An electron in a layer with a magnetic field: Temple and Lehmann bounds

In effective atomic units, H = −½ d²/dz² + 0.03125z² acts in the 1D continuum region 0 < z < 6, with ψ = 0 on both walls. A magnetic field B = 0.25 lies in the plane of the walls, and the momentum along them centres its parabola at z = 0. Enclose E, the lowest level.

Bounds, including intermediate ones, are rounded outwards (lower ones down, upper ones up). Gaps and percentages come from the printed numbers.

If E < ρ ≤ E₂, the second level, then (H − E)(H − ρ) ≥ 0. That gives Temple's E ≥ ⟨H⟩ − variance/(ρ − ⟨H⟩) whenever ⟨H⟩ < ρ. Since 0.03125z² ≥ 0, and the second level without it is at least 0.5483, E₂ ≥ 0.5483. Rounding down, take ρ = 0.54.

Put z = 6x and write ψ = f(x). On 0 < x < 1,
  Hf = [−f″ + 81x² f]/72.
The measure is dx, and f needs f(0) = 0 and f(1) = 0. The first four basis functions are
  f₁ = x − x²,  Hf₁ = 1/36 + (9/8)x³ − (9/8)x⁴
  f₂ = x² − x³,  Hf₂ = −1/36 + (1/12)x + (9/8)x⁴ − (9/8)x⁵
  f₃ = x³ − x⁴,  Hf₃ = −(1/12)x + (1/6)x² + (9/8)x⁵ − (9/8)x⁶
  f₄ = x⁴ − x⁵,  Hf₄ = −(1/6)x² + (5/18)x³ + (9/8)x⁶ − (9/8)x⁷
i, j | ⟨fᵢ, fⱼ⟩ | ⟨fᵢ, Hfⱼ⟩ | ⟨Hfᵢ, Hfⱼ⟩
1, 1 | 1/30 | 29/1890 | 6473/725760
1, 2 | 1/60 | 109/12096 | 1349/207360
2, 2 | 1/105 | 191/30240 | 2279/399168
1, 3 | 1/105 | 59/10080 | 1433/285120
2, 3 | 1/168 | 13/2880 | 9451/1995840
3, 3 | 1/252 | 4/1155 | 36853/8648640
1, 4 | 1/168 | 7/1728 | 15877/3991680
2, 4 | 1/252 | 277/83160 | 5905/1482624
3, 4 | 1/360 | 299/110880 | 899/235872
4, 4 | 1/495 | 2845/1297296 | 93113/25945920

Alone, f₁ has ⟨H⟩ = 29/63 ≈ 0.4603 and variance 0.05568. Subtracting 0.05568/0.0797 ≈ 0.699 gives E ≥ −0.239.
The 2×2 secular equation 48384ε² − 68640ε + 19157 = 0 has roots 0.38191 and 1.0368 (rounded up), so E ≤ 0.38191. Lehmann's vector, which maximizes the Temple bound, is near
  f = 4f₁ − 3f₂ = 4x − 7x² + 3x³,
  Hf = 7/36 − (1/4)x + (9/2)x³ − (63/8)x⁴ + (27/8)x⁵,
with ⟨H⟩ = 2603/6624 ≈ 0.3930 and variance 0.01884. Subtracting 0.01884/0.147 ≈ 0.1282 gives E ≥ 0.264.
The 3×3 secular equation 152064ε³ − 491136ε² + 440396ε − 105025 = 0 has roots 0.38190, 0.95586 and 1.8921 (rounded up), so E ≤ 0.38190. Lehmann's vector is near
  f = 5f₁ − 2f₂ − 2f₃ = 5x − 7x² + 2x⁴,
  Hf = 7/36 − (1/3)x² + (45/8)x³ − (63/8)x⁴ + (9/4)x⁶,
with ⟨H⟩ = 26867/68376 ≈ 0.393 and variance 0.01614. Subtracting 0.01614/0.147 ≈ 0.110 gives E ≥ 0.283.
The 4×4 secular equation ε⁴ − 6.383644ε³ + 12.90446ε² − 9.519963ε + 2.076285 ≈ 0 has roots 0.37679, 0.93255, 1.8106 and 3.2639 (rounded up), so E ≤ 0.37679. Lehmann's vector is near
  f = 5f₁ + 5f₂ − 23f₃ + 14f₄ = 5x − 28x³ + 37x⁴ − 14x⁵,
  Hf = (7/3)x − (37/6)x² + (685/72)x³ − (63/2)x⁵ + (333/8)x⁶ − (63/4)x⁷,
with ⟨H⟩ ≈ 0.37772 and variance 0.001126. Subtracting 0.001126/0.1623 ≈ 0.00694 gives E ≥ 0.37078.

More polynomials close the gap, which is given relative to Δ = E₂ − E ≈ 0.540:
functions | Ritz upper | Temple with Ritz's vector | Lehmann lower | gap/Δ | seconds
1 | 0.47 | −0.24 | −0.24 | 1.3 | 0.001
2 | 0.39 | 0.23 | 0.27 | 0.22 | 0.002
3 | 0.382 | 0.238 | 0.284 | 0.18 | 0.003
4 | 0.3768 | 0.3654 | 0.3710 | 0.011 | 0.004
6 | 0.37653 | 0.37552 | 0.37608 | 8.3e-4 | 0.007
8 | 0.3765205 | 0.3765070 | 0.3765154 | 9.4e-6 | 0.01
11 | 0.37652038182 | 0.37652037922 | 0.37652038105 | 1.4e-9 | 0.02

The lower bound that each floor gives, with four functions (the last is min Hψ/ψ for a polynomial with one node):
floor | ρ | Lehmann
potential's minimum | 0.5483 | 0.37131
local energy | 0.916 | 0.37627
At ρ = 0.54, raising the lower bound from 0.3710 to 0.37652038105 closes 95.2% of the 4-function gap.

Local-energy bounds on the same level as the outer wall moves:
outer wall's z | lower | upper
4.2 | 0.42422 | 0.42423
5.4 | 0.38085 | 0.38086
6 | 0.37652 | 0.37653
7.8 | 0.37500 | 0.37501